Bose–Hubbard model on the pyrochlore lattice at filling 1

Each site of the infinite pyrochlore lattice (corner-sharing tetrahedra) holds any number of bosons, n = b†b. A site has 6 neighbours.
H = −Σ_⟨ij⟩ K_ij + Σ u_i, with K_ij = b_i†b_j + h.c. and u = 8n(n − 1).
Bound e, the lowest energy per site at mean density ⟨n⟩ = 1.

Bounds and percentage ranges are rounded outwards (lower ends down, upper ends up). Gaps and other percentages come from the printed numbers.

Anderson's bound writes H as a sum of overlapping cluster Hamiltonians h, each at least its lowest level. Single bonds need no chemical potential here. Each h conserves N = Σ n, so small N can be diagonalized (levels at or near the minimum are rounded down, to certified floors). For the tail of large N, h is bounded by a sum of one-site floors, since ±K_ij ≤ n_i + n_j.
A bond has h = −K₁₂ + (1/6)(u₁ + u₂). On |1, 1⟩, |2, 0⟩ (symmetrized) it is [0, −2; −2, 8/3]. For N = 0…2 the lowest levels are 0, −1, −1.0704. For whole n the floor is (4/3)n² − (7/3)n ≥ 2n − 10/3 on each end, so h ≥ 2N − 20/3, which is at least −0.6667 from N = 3 on. So e ≥ 3 × (−1.0704) ≥ −3.212.

For the star of bonds around a site, let h be 0.58u − 2.78n at the centre, plus the mean of 0.42u − 0.94n − 3K over its 6 neighbours. For N = 0…10 the lowest levels are 0, −3.263, −4.086, −4.709, −5.177, −5.502, −5.6764, −5.6765, −5.455, −5.028, −4.416, and none is below −3.633 from there to N = 13. For whole n the floor is 4.64n² − 10.42n ≥ 1.5n − 7.28 on the centre and 0.56n² − (73/60)n ≥ 1.5n − 479/150 on each of 6 tips, so h ≥ 1.5N − 26.44, which is at least −5.44 from N = 14 on. The stars add up to H with u replaced by u − 3.72n, so e ≥ 3.72 − 5.6765 ≥ −1.957.

Trial states bound e from above. The best Gutzwiller product of one-site states that was found has probabilities P(0), P(1), … ≈ 0.160, 0.687, 0.147, 0.006, <0.001, … with |⟨b⟩| = 0.83. From its unrounded amplitudes, on-site energy 2.654 and hopping −4.173 give e ≤ −1.519. Products of clusters of 2 sites, holding 1/6 of the bonds, give −1.539. Those of 3 sites, holding 1/3 of the bonds, give −1.562. Those of 4 sites, holding 1/2 of the bonds, give −1.593.

In the table, a cluster's bonds first have equal weights within a class, each with its share of its ends. Then each u, n and bond gets its own weight. The chemical potential is optimized for every entry. Sectors up to the listed N are certified one by one, on symmetric states, which hold the lowest level by Perron–Frobenius. A double star is a bond and every bond that touches it. A star's rim is the bonds among its tips. A 4-clique is four mutually bonded sites. An asterisk means that the tail's floor is reached, so a higher N could do better. Gaps from the reweighted bounds to −1.593 are relative to T = 4.18, the size of the hopping energy in the cluster product.
clusters | sites | N ≤ | states in the largest sector | e ≥ (equal) | e ≥ (reweighted) | gap | seconds
bonds | 2 | 24 | 13 | −3.212 | −3.212 | 39% | 0.06
triangles | 3 | 6 | 7 | −2.602 | −2.602 | 24% | 0.03
4-cliques | 4 | 8 | 15 | −2.314 | −2.314 | 17% | 0.03
stars | 7 | 13 | 298 | −1.977 | −1.957 | 8.7% | 0.3
stars with their rims | 7 | 13 | 973 | −2.059 | −1.957 | 8.7% | 0.6
double stars | 10 | 17 | 74047 | −2.138* | −1.946* | 8.4% | 34

For the double stars, leaving the weights of n, of u or of the bonds unoptimized gives −1.949, −1.990 or −1.948. With all weights free, also making equivalent sites agree on every P(n) up to n = 4 gives −1.932. Thus −1.932 ≤ e ≤ −1.593, and the Gutzwiller bound is too high by 1.7% to 9.9% of T.

With the hopping scaled by s, using reweighted stars with their rims:
s | e ≥ | Gutzwiller e ≤ | its largest |⟨b⟩|
1/4 | −0.062 | 0.000 | 0
1/2 | −0.337 | −0.017 | 0.37
3/4 | −0.985 | −0.579 | 0.73
5/4 | −3.102 | −2.629 | 0.88
3/2 | −4.342 | −3.835 | 0.91
2 | −6.976 | −6.410 | 0.94
As e is concave in s, the true hopping energy at s = 1 is at least (−6.976 + 1.593)/1 = −5.383 and at most (−1.593 + 0.337)/0.5 = −2.512.